A moment bootstrap for the attractive Hubbard model on the diamond chain with flux π at n = 1

Spin-½ electrons move on an infinite one-dimensional lattice with sites A, B and C in each cell. Each cell's bonds, with the far end's cell offset in brackets, are A–B, A–C, B–A(1), with t = 1; C–A(1), with t = −1. Coordination numbers are 4 for A, and 2 for B and C.

  H = −Σ_bonds t T_ij + Σ_sites (U/2) q_i²,

with T_ij = Σ_σ (c†_iσ c_jσ + h.c.) and q_i = n_i − 1. Here U = −2. There is n = 1 electron per site, and e is the ground-state energy per site. Which families of operators raise the lower bound on e most?

Bounds on e are rounded outwards (lower ones down, upper ones up). Gaps and percentages come from the rounded bounds.

For any operators O_a, the matrix ⟨O_a† O_b⟩ is positive semidefinite. The expectation values (moments) of a ground state averaged over the symmetries of H, particle–hole included, obey this. So the least energy of all symmetric moments that do, and that have the given density, is a lower bound, which a sum of squares certifies. Symmetries may change signs of c, so within a type a hopping on a bond of opposite t counts with a minus sign. Sites are named by position, so B1 is site B of cell 1. The equations of motion
  [c↑(A1), H] = −[c↑(B0) + c↑(B1) + c↑(C1)] + c↑(C0) − 2(n↓(A1) − ½) c↑(A1),
  [c↑(B0), H] = −[c↑(A0) + c↑(A1)] − 2(n↓(B0) − ½) c↑(B0)
suggest which O to try.

Positive density matrices on single bonds, kept throughout, give e ≥ −3.21314. At that optimum the amplitudes g = ⟨c†_i↑ c_j↑⟩ around site A have Σg² = 4 × 0.4914² ≈ 0.966, above Pauli's limit ⟨n↑⟩(1 − ⟨n↑⟩) = 0.500 × 0.500 ≈ 0.250. Operators are taken from windows: those of radius 0 to 7, counted in bonds, around the site B0 hold 1, 3, 8, 10, 14, 16, 20 and 22 sites. Taking as O every c_i and c†_i in the largest window gives −2.26635. That optimum has Σg² = 4 × 0.250² ≈ 0.250. The site is empty, spin up, spin down or doubly occupied with probabilities 0.467, 0.033, 0.033 and 0.467, for which Cauchy–Schwarz allows 0.033(√0.467 + √0.467)² ≈ 0.062, so no state has these moments. Adding b_iσ = (2n_i,−σ − 1)c_iσ gives −2.04104. With windows of radius 0, 1, 2, 3, 5 and 7 this bound is −3.21314, −2.45079, −2.04104, −2.04104, −2.04104 and −2.04104.

Upper bounds come from trial states. Uncorrelated sites, filled at random so as to minimize just the on-site terms, have energy −1. A BCS state (on-site pair amplitudes up to 0.30) gives e ≤ −1.93307. Matrix-product states of bond dimension 16, 40 and 100 give e ≤ −1.94450, −1.96240 and −1.96424. A gap is the distance from a lower bound to −1.96424, relative to the energy −1 + 1.96424 = 0.96424 gained over the uncorrelated sites.

Each round now tries every remaining family and keeps the best. One-site operators fill the window of radius 5, and the others that of radius 4, which has 16 bonds. Here a pair i, j is a bond; a triple i, j, k is any three connected sites; l is two bonds from i; S is the spin. Adjoints and all spin components are included. The 4-site ρ is the density matrix of the sites A0 B0 C0 A1. A ground state also has ⟨[H, O]⟩ = 0, which is tried for number-conserving O of low degree whose equation needs no new moments. Trials above a size limit were skipped. Each entry is the rise of the rounded lower bound, in percent of the distance 0.07680 from −2.04104 to the upper bound, and 0 stands for anything under 0.05.
family | new moments at first | round 1 | round 2 | round 3 | round 4 | round 5 | round 6
{n_i, n_i², S_i, c†_i c_j} | 156 | 0 | 0 | 0 | 0 | 1.4 | 0.7
{c_i c_i, c_i c_j} | 60 | 0 | 0 | 0 | 0 | 0.7 | 0
q_i c_j | 89 | 12.1 | 5.5 | 0 | 0.2 | 6.3 | 0.5
S_i c_j | 112 | 26.5 | kept | kept | kept | kept | kept
c†_i c_j c_j | 89 | 12.1 | 3.6 | 0 | 0.2 | 7.2 | 1.0
S_i S_j | 58 | 0 | 0 | 0 | 0 | 0 | 0
{c†_i b_j, b†_i b_j} | 321 | 0 | 0 | 0 | 0 | 0 | 0
S_i b_j | 112 | 17.2 | 16.1 | 1.6 | kept | kept | kept
c†_i c_j c_k | 998 | 11.3 | 18.7 | not tried | not tried | not tried | not tried
c†_i c_l | 168 | 0 | 0 | 0 | 0 | 0 | 0
S_i c_l | 152 | 19.7 | 27.2 | kept | kept | kept | kept
4-site ρ | 152 | 6.3 | 1.2 | 0.1 | 1.4 | kept | kept
⟨[H, O]⟩ = 0 | 0 | 0 | 0 | 0 | 0 | 9.9 | kept
Once 4-site ρ is in, the gain from ⟨[H, O]⟩ = 0 grows from 0% to 9.9%. Most of what S_i b_j offered in round 2 is also supplied by S_i c_l. Most of what c†_i c_j c_j offered in round 1 is also supplied by S_i c_j.

In the ladder each row adds to those above it. The last columns are some uncertified means at one optimum. Sums and limits use their unrounded values.
added | moments | largest matrix | seconds for this solve alone | lower bound | gap | q_i² on A | q_i² on B and C | T_ij | S_i·S_j | Σg² | its Cauchy–Schwarz limit
bonds only | 8 | 4 | <0.1 | −3.21314 | 130% | 0.592 | 0.592 | 1.966 | −0.306 | 0.966 | 0.242
c_i | 14 | 22 | <0.1 | −2.26635 | 31% | 0.933 | 0.933 | 1.000 | −0.050 | 0.250 | 0.062
b_i | 35 | 44 | <0.1 | −2.04104 | 8.0% | 0.621 | 0.811 | 0.970 | −0.102 | 0.235 | 0.235
S_i c_j | 147 | 76 | 0.1 | −2.02070 | 5.9% | 0.589 | 0.792 | 0.972 | −0.067 | 0.236 | 0.242
S_i c_l | 424 | 124 | 0.7 | −1.99978 | 3.7% | 0.587 | 0.773 | 0.967 | −0.071 | 0.234 | 0.242
S_i b_j | 766 | 156 | 2 | −1.99853 | 3.6% | 0.587 | 0.768 | 0.968 | −0.073 | 0.234 | 0.242
4-site ρ | 894 | 156 | 3 | −1.99749 | 3.4% | 0.590 | 0.767 | 0.967 | −0.073 | 0.234 | 0.242
⟨[H, O]⟩ = 0 | 894 | 156 | 3 | −1.98991 | 2.7% | 0.580 | 0.745 | 0.975 | −0.076 | 0.238 | 0.244
c†_i c_j c_j | 1134 | 188 | 3 | −1.98916 | 2.6% | 0.581 | 0.745 | 0.974 | −0.076 | 0.237 | 0.243
A spin with four neighbours has Σ_j S_i·S_j ≥ −1.5. In the row 'c_i', site A holds a spin with probability 0.066, which allows −0.099, yet the sum is −0.201. The later rows respect this to 0.01 at that site.

From the bound −1.98916 after round 6, leaving out c_i costs 0.07548; 4-site ρ costs 0.00789; S_i b_j costs 0.00632; S_i c_j costs 0.00533; b_i costs 0.00463; S_i c_l costs 0.00308; ⟨[H, O]⟩ = 0 costs 0.00281; c†_i c_j c_j costs 0.00075.

The gap 0.02492 of the best bound splits among the terms of H by the difference of their uncertified means (each T as on the first bond of its type):
term | coefficient per site | mean in the bound | in the best trial state | part of the gap
q_i² on A | −1/3 | 0.58122 | 0.59116 | −0.0033
q_i² on B and C | −2/3 | 0.74470 | 0.72425 | 0.0136
T_ij | −4/3 | 0.97421 | 0.96326 | 0.0146

Result: −1.98916 ≤ e ≤ −1.96424, a gap of 2.6%. The best mean-field energy found, −1.93307, is too high by 0.03117 to 0.05609.